Weighted clusters for the spin-1 Heisenberg model in a field on a modulated simple cubic lattice, J = (0.8, 0.5, 0.3, 1), h = 3.5

Spins 1 sit on an infinite simple cubic lattice with a periodic pattern of couplings. Its 3D cell has two sites (A1, A2), and A1(1,0,0) is A1 shifted by (1,0,0) cells. Each cell's six bonds form four symmetry classes:
class 1, J₁ = 0.8: A1–A1(1,0,0), A2–A2(0,1,0) (making chains)
class 2, J₂ = 0.5: A1–A2(0,0,−1) (making dimers)
class 3, J₃ = 0.3: A1–A1(0,1,0), A2–A2(1,0,0) (making chains)
class 4, J₄ = 1: A1–A2 (making dimers)
H = Σ J Sᵢ·Sⱼ − h Σ Sᶻᵢ counts each bond once, with h = 3.5 and ħ = 1. Bound the ground-state energy per site, e.

Bounds are rounded outwards (lower ones down, upper ones up), and a tiny safety margin can shift even round values. Unless stated otherwise, gaps and percentages come from the printed numbers.

Let c₁, c₂, c₃, c₄ be the means of ⟨S·S⟩ over each class and m that of ⟨Sᶻ⟩ over the sites. Then e = 0.8 c₁ + 0.25 c₂ + 0.3 c₃ + 0.5 c₄ − 3.5 m. Let each bond take the field (35/37)|J| from each end. One bond has S·S = −2, −1, 1 at total spin 0, 1, 2, and its lowest levels there are −1.6, −288/185, −132/185 in class 1; −1, −36/37, −33/74 in class 2; −0.6, −108/185, −99/370 in class 3; −2, −72/37, −33/37 in class 4. Term by term, e ≥ −1.6 − (1/2) × 1 − 0.6 − (1/2) × 2 = −3.7000.

Any state bounds e from above. These repeat a unit along the given cell vectors, perhaps with commuting or disjoint gates on top, so that interval arithmetic can evaluate them on the infinite lattice.
optimized unit | repeated by | e ≤
four unentangled spins | (1,1,0) (1,−1,0) (0,0,1) | −2.6777
four spins with 12 commuting gates exp(−iθSᶻSᶻ), one a bond, in local axes | (1,1,0) (1,−1,0) (0,0,1) | −2.7931
one 8-site cluster | (2,0,0) (0,2,0) (0,0,1) | −2.7580
one 8-site cluster joined by four 2-site gates | (2,0,0) (1,1,1) (0,2,0) | −2.7891

For Anderson's cluster bound, spread one cell's total couplings, 1.6 for c₁, 0.5 for c₂, 0.6 for c₃, 1 for c₄ and −7 for m, over the matching terms in a cluster, to make an operator W. Averaged over its symmetry copies, ⟨W⟩ = 2e in the ground state, so e ≥ λ/2 for its lowest eigenvalue λ. The weights can be tuned, and other terms added with weights that cancel over equivalent places, since neither changes that average. These are four of 19 clusters tried with tuned weights, each the best trade-off of bound and simplicity in its size range, except III, picked as a weaker contrast:
I, a square with two of its 16 neighbours: A1, A2, A2(1,0,0), A1(1,0,0), A2(0,0,−1), A2(1,0,−1)
II, A1 with its six neighbours: A1, A2(0,0,−1), A2, A1(0,1,0), A1(0,−1,0), A1(1,0,0), A1(−1,0,0)
III, a square with three of its 16 neighbours: A1, A1(1,0,0), A2(1,0,−1), A2(0,0,−1), A1(−1,0,0), A2(−1,0,−1), A1(1,0,−1)
IV, A1 with its six neighbours and two further sites: A1, A2(0,0,−1), A2, A1(0,1,0), A1(0,−1,0), A1(1,0,0), A1(−1,0,0), A2(0,1,0), A2(0,−1,0)

The table has certified lower bounds on e, with the number of free weights in brackets. The gap is from a row's best bound to the best trial state's energy, relative to that energy's magnitude, 2.7931.
cluster | sites | bonds by class | equal weights | tuned weights | added one- and two-site terms | added three-site terms | gap | seconds
I | 6 | 1+2+2+2 | −3.7602 | −3.1260 (3) | −3.1204 (11) | none free | 12% | 0.6
II | 7 | 2+1+2+1 | −4.7156 | −2.9504 (4) | −2.9366 (23) | none free | 5.1% | 3
III | 7 | 2+3+2+1 | −3.6594 | −3.1616 (10) | −3.1198 (62) | −3.1139 (218) | 11% | 45
IV | 9 | 4+1+2+3 | −3.6717 | −2.9217 (7) | −2.9011 (47) | not run | 3.9% | 28
On IV, tuned weights close 85% of the gap from −3.6717 and added one- and two-site terms 2.3%.

Number the sites of IV from 1 to 9. Each row's terms share its weight evenly.
for | terms | equal weight | mean in a ground state of that W | tuned weight
c₁ | 1–6, 1–7 | 0.8 | −1.111 | 1.18
c₁ | 3–8, 3–9 | 0.8 | −0.952 | 0.42
c₂ | 1–2 | 0.5 | −1.212 | 0.5
c₃ | 1–4, 1–5 | 0.6 | −1.115 | 0.6
c₄ | 1–3 | 1/3 | −0.954 | 0.9
c₄ | 4–8, 5–9 | 2/3 | −0.316 | 0.1
m | 1 | −7/9 | −0.691 | −3.24
m | 2 | −7/9 | 0.926 | −0.42
m | 3 | −7/9 | 0.452 | −1.32
m | 4, 5 | −14/9 | 0.836 | −0.55
m | 6, 7 | −14/9 | 0.951 | −1.02
m | 8, 9 | −14/9 | 0.369 | −0.45
Equal weights let m be −0.691 on site 1 but 0.951 on the equivalent site 6. Tuning gives these two terms the weights −3.2 and −0.51, and both means become 0.430 in a mixture of the tuned W's lowest states. For total Sᶻ = 1, 2, 3, 4, 5, W's lowest levels are −5.7006, −5.7936, −5.8435, −5.8434, −5.7831, and no other sector goes below the least of them. With these rounded weights, interval Cholesky factorization proves W ≥ −5.8435, so e ≥ −2.9218. The table's −2.9217 comes from a separate certificate, with the weights tuned to seven decimals.

That optimum still tells apart operators that the lattice makes equivalent. Added terms equalize the sets (a), (b) and (c) in turn, each the best of up to four tried, using eight of the 40 further free weights.
set | added terms | mean just before its turn | weight
(a) | Sᶻ₁Sᶻ₈, Sᶻ₁Sᶻ₉ | 0.210 | 0.526
(a) | Sᶻ₃Sᶻ₄, Sᶻ₃Sᶻ₅ | 0.175 | −0.14
(a) | Sᶻ₃Sᶻ₆, Sᶻ₃Sᶻ₇ | 0.166 | −0.386
(b) | (Sᶻ₁)² | 0.615 | 0.303
(b) | (Sᶻ₂)² | 0.566 | −0.064
(b) | (Sᶻ₃)² | 0.582 | −0.095
(b) | (Sᶻ₄)², (Sᶻ₅)² | 0.568 | −0.006
(b) | (Sᶻ₆)², (Sᶻ₇)² | 0.565 | −0.164
(b) | (Sᶻ₈)², (Sᶻ₉)² | 0.574 | 0.026
(c) | SˣSˣ + SʸSʸ on 1–3 | −0.872 | 0.475
(c) | SˣSˣ + SʸSʸ on 4–8, 5–9 | −0.888 | −0.475
The twelve earlier weights are now 1.224, 0.376, 0.5, 0.6, 0.674, 0.326, −3.631, −0.394, −0.988, −0.495, −0.834, −0.658. With this rounding, W ≥ −5.8133, so e ≥ −2.9067, a gain of 0.0151. With unrounded weights, the three steps bring 52%, 31% and 17% of the gain. The table's −2.9011 comes from a separate certificate, with all 47 free weights tuned to seven decimals.

The best lower bound is the table's entry for IV with added one- and two-site terms, whose certificate isn't printed. So −2.9011 ≤ e ≤ −2.7931, which is 0.1154 to 0.2234 below the unentangled state's −2.6777. Diagonalizing 10 sites with periods (2,−1,0) (1,2,0) (1,0,1) gives an uncertified −2.1796, which the upper bound rules out for the infinite lattice.
uncertified mean | optimum of cluster IV | best trial state | difference × coefficient in e
c₁ | −0.7717 | −0.6993 | 0.0579
c₂ | −0.7235 | −0.6442 | 0.0198
c₃ | −0.6413 | −0.6098 | 0.0095
c₄ | −0.7961 | −0.7388 | 0.0287
m | 0.4321 | 0.4344 | −0.0081
The last column adds up to 0.1078, which differs from cluster IV's gap of 0.1080 owing to rounding.

Retuning cluster II, without added terms, at other values of h gives these bounds, beside some of its uncertified means:
h | e ≥ | m
0.5 | −2.2304 | 0.06
1.5 | −2.3492 | 0.18
2.5 | −2.5887 | 0.29
4.5 | −3.4335 | 0.56
5.5 | −4.0423 | 0.69
7.5 | −5.6501 | 1.00
Used as a trial state at another h, the original ground state has energy e + (−m)(h − 3.5), which can't be below that row's bound. Since e ≤ −2.7931, h = 5.5 gives m ≤ (−4.0423 + 2.7931)/(−2) ≤ 0.625 and h = 1.5 gives m ≥ (−2.3492 + 2.7931)/2 ≥ 0.221.